4 fermions (3 up, 1 down) with linear attraction and Coulomb repulsion in 2D

In the 2D continuum (ħ = 1), 4 fermions (3 up, 1 down) have H = Σ pᵢ²/2 + Σ (1/rᵢⱼ + rᵢⱼ), with 6 pairs. Bound the lowest energy E at zero total momentum.

Final and intermediate bounds are rounded outwards (lower ones down, upper ones up), with their coefficients rounded in the safe direction. Gaps come from the printed numbers.

1. Hall and Post's identity. At zero total momentum Σ pᵢ² = Σ (pᵢ − pⱼ)²/4, so H is 1/2 of a sum over pairs of h = −∇² + 2/r + 2r. Total spin at least 1 makes at least 3·4·2/8 + 1 = 4 of the 6 pairs triplets on average, and those are odd in r. Odd levels lie higher, so that least number is the worst case.

2. A Coulomb envelope. Positive powers of r are convex in 1/r, so they lie above their tangents, and −∇² − g/r ≥ −g²/(2ℓ + 1)² at angular momentum ℓ.
Touching at r = 1.1, h ≥ −∇² + 4.4 − 0.42/r ≥ 4.4 − 0.42²/1 = 4.2236 for even pairs.
Touching at r = 1.56, h ≥ −∇² + 6.24 − 2.8672/r ≥ 6.24 − 2.8672²/9 ≥ 5.3265 for odd pairs.
So E ≥ 4.2236 + 2·5.3265 ≥ 14.876.

3. Local energies. If φu > 0 and Q = r(h − ε)(φu)/φ ≥ 0, then h ≥ ε at that angular momentum, by Barta's inequality. The polynomial u is the series solution of Q = 0, cut off and rounded down.
Even pairs are lowest at ℓ = 0.
ε = 4.5, φ = exp(−r): Q = −ru″ − (1 − 2r)u′ + (3 − 5.5r + 2r²)u.
Then u = 1 + 3r gives Q ≥ 9.5r − 14.5r² + 6r³ ≥ 0, as 14.5² ≤ 4·9.5·6.
ε = 4.8, φ = exp(−1.4r): Q = −ru″ − (1 − 2.8r)u′ + (3.4 − 6.76r + 2r²)u.
Then u = 1 + 3.4r + 3.5r² gives Q ≥ 0.32r + 10.5r² − 16.9r³ + 7r⁴ ≥ 0, as 16.9² ≤ 4·10.5·7.
ε = 5.02, φ = exp(−2r): Q = −ru″ − (1 − 4r)u′ + (4 − 9.02r + 2r²)u.
Then u = 1 + 4r + 5.7r² + 3.8r³ gives Q ≥ 0.18r + 0.12r² + 17.3r³ − 22.9r⁴ + 7.6r⁵ ≥ 0, as 22.9² ≤ 4·17.3·7.6.
Odd pairs are lowest at ℓ = 1.
ε = 5.5, φ = r·exp(−1.5r): Q = −ru″ − (3 − 3r)u′ + (6.5 − 7.75r + 2r²)u.
Then u = 1 + 2.1r gives Q ≥ 0.2 + 12.2r − 14.3r² + 4.2r³ ≥ 0, as 14.3² ≤ 4·12.2·4.2.
ε = 5.79, φ = r·exp(−2.1r): Q = −ru″ − (3 − 4.2r)u′ + (8.3 − 10.2r + 2r²)u.
Then u = 1 + 2.76r + 3.03r² + 1.62r³ gives Q ≥ 0.02 + 0.06r + 0.149r² + 8.472r³ − 10.47r⁴ + 3.24r⁵ ≥ 0, as 10.47² ≤ 4·8.472·3.24.
ε = 5.87, φ = r·exp(−2.5r): Q = −ru″ − (3 − 5r)u′ + (9.5 − 12.12r + 2r²)u.
Then u = 1 + 3.16r + 4.21r² + 3.05r³ + 1.25r⁴ gives Q ≥ 0.02 + 0.02r + 0.0458r² + 0.0198r³ + 8.329r⁴ − 9.05r⁵ + 2.5r⁶ ≥ 0, as 9.05² ≤ 4·8.329·2.5.
The first polynomials give E ≥ 4.5 + 2·5.5 = 15.5, and the last E ≥ 5.02 + 2·5.87 = 16.76.

4. A trial state. Fill the unit oscillator's orbitals, labelled by right and left circular quanta: (0,0) (1,0) (0,1) for spin up; (0,0) for spin down. The pair distribution follows from the form factors ⟨a|e^(ik·r)|b⟩, quoted without e^(−x/2), where x = k²/2. Each mode contributes the Laguerre polynomial Lₙ(y) on the diagonal, and the squared modulus (m!/n!)y^(n−m)[Lₘ^(n−m)(y)]² between m < n quanta, with y = x/2. The squared form factors between different orbitals are x/2 for (0,0)(1,0), (0,0)(0,1); x²/4 for (1,0)(0,1).
The diagonal form factors sum to 4 − x, whose square is 16 − 8x + x².
Exchange removes the sum of all squared moduli, 3 + x² (spin up) and 1 (spin down).
Halving the rest, Σ⟨e^(ik·rᵢⱼ)⟩ = (6 − 4x)e^(−x). By Fourier transformation, xʲe^(−x) adds to ⟨rˢ⟩ the Gaussian's value times (−s/2)(1 − s/2)…(j − 1 − s/2).
In Σ⟨1/rᵢⱼ⟩ the powers of x count as 1, 1/2 times √(π/2), which gives (6 − 2)·√(π/2) ≤ 5.0133.
In Σ⟨rᵢⱼ⟩ the powers of x count as 1, −1/2 times √(π/2), which gives (6 + 2)·√(π/2) ≤ 10.027.
No particle can lose a quantum, so the centre of mass is in its ground state, and the relative motion has the oscillator energy 2 + 3 = 5, half of it kinetic.

5. The upper bound. Stretching that state by t gives ⟨H⟩ ≤ 5/(2t²) + 5.0133/t + 10.027t. At t = 1, E ≤ 17.541.

Result: 16.76 ≤ E ≤ 17.541. Relative to the trial state's kinetic energy, (5/2)/1² = 2.50, the gaps are 107% (Coulomb envelope), 81.6% (first polynomial) and 31.2% (last polynomial). The pair's numerical solution, which guided each ε, would give 17.218 (uncertified).

Second case. 4 fermions (3 up, 1 down) have H = Σ pᵢ²/2 + Σ (2/rᵢⱼ + rᵢⱼ), with 6 pairs.

1. Hall and Post's identity. At zero total momentum Σ pᵢ² = Σ (pᵢ − pⱼ)²/4, so H is 1/2 of a sum over pairs of h = −∇² + 4/r + 2r. Total spin at least 1 makes at least 3·4·2/8 + 1 = 4 of the 6 pairs triplets on average, and those are odd in r.

2. A Coulomb envelope.
Touching at r = 1.47, h ≥ −∇² + 5.88 − 0.3218/r ≥ 5.88 − 0.3218²/1 ≥ 5.7764 for even pairs.
Touching at r = 1.8, h ≥ −∇² + 7.2 − 2.48/r ≥ 7.2 − 2.48²/9 ≥ 6.5166 for odd pairs.
So E ≥ 5.7764 + 2·6.5166 ≥ 18.809.

3. Local energies.
Even pairs are lowest at ℓ = 0.
ε = 6.0, φ = exp(−r): Q = −ru″ − (1 − 2r)u′ + (5 − 7r + 2r²)u.
Then u = 1 + 5r gives Q ≥ 28r − 33r² + 10r³ ≥ 0, as 33² ≤ 4·28·10.
ε = 6.3, φ = exp(−1.3r): Q = −ru″ − (1 − 2.6r)u′ + (5.3 − 7.99r + 2r²)u.
Then u = 1 + 5.3r + 8.4r² gives Q ≥ 0.28r + 47.8r² − 56.6r³ + 16.8r⁴ ≥ 0, as 56.6² ≤ 4·47.8·16.8.
ε = 6.46, φ = exp(−1.7r): Q = −ru″ − (1 − 3.4r)u′ + (5.7 − 9.35r + 2r²)u.
Then u = 1 + 5.7r + 10.6r² + 9.02r³ gives Q ≥ 0.12r + 0.025r² + 55.70r³ − 63.14r⁴ + 18.04r⁵ ≥ 0, as 63.14² ≤ 4·55.70·18.04.
Odd pairs are lowest at ℓ = 1.
ε = 6.6, φ = r·exp(−r): Q = −ru″ − (3 − 2r)u′ + (7 − 7.6r + 2r²)u.
Then u = 1 + 2.3r gives Q ≥ 0.1 + 13.1r − 15.5r² + 4.6r³ ≥ 0, as 15.5² ≤ 4·13.1·4.6.
ε = 6.8, φ = r·exp(−1.6r): Q = −ru″ − (3 − 3.2r)u′ + (8.8 − 9.36r + 2r²)u.
Then u = 1 + 2.9r + 3.1r² gives Q ≥ 0.1 + 0.64r + 21.9r² − 23.3r³ + 6.2r⁴ ≥ 0, as 23.3² ≤ 4·21.9·6.2.
ε = 6.98, φ = r·exp(−2r): Q = −ru″ − (3 − 4r)u′ + (10 − 10.98r + 2r²)u.
Then u = 1 + 3.333r + 4.460r² + 3.045r³ gives Q ≥ 0.001 + 0.002r + 0.00866r² + 24.685r³ − 24.515r⁴ + 6.09r⁵ ≥ 0, as 24.515² ≤ 4·24.685·6.09.
The first polynomials give E ≥ 6.0 + 2·6.6 = 19.2, and the last E ≥ 6.46 + 2·6.98 = 20.42.

4. A trial state. As in the last case.

5. The upper bound. Stretching that state by t gives ⟨H⟩ ≤ 5/(2t²) + 10.027/t + 10.027t. At t = 1.2, E ≤ 22.125.

Result: 20.42 ≤ E ≤ 22.125. Relative to the trial state's kinetic energy, (5/2)/1.2² ≈ 1.74, the gaps are 191% (Coulomb envelope), 168% (first polynomial) and 98.0% (last polynomial). The pair's numerical solution would give 21.161 (uncertified).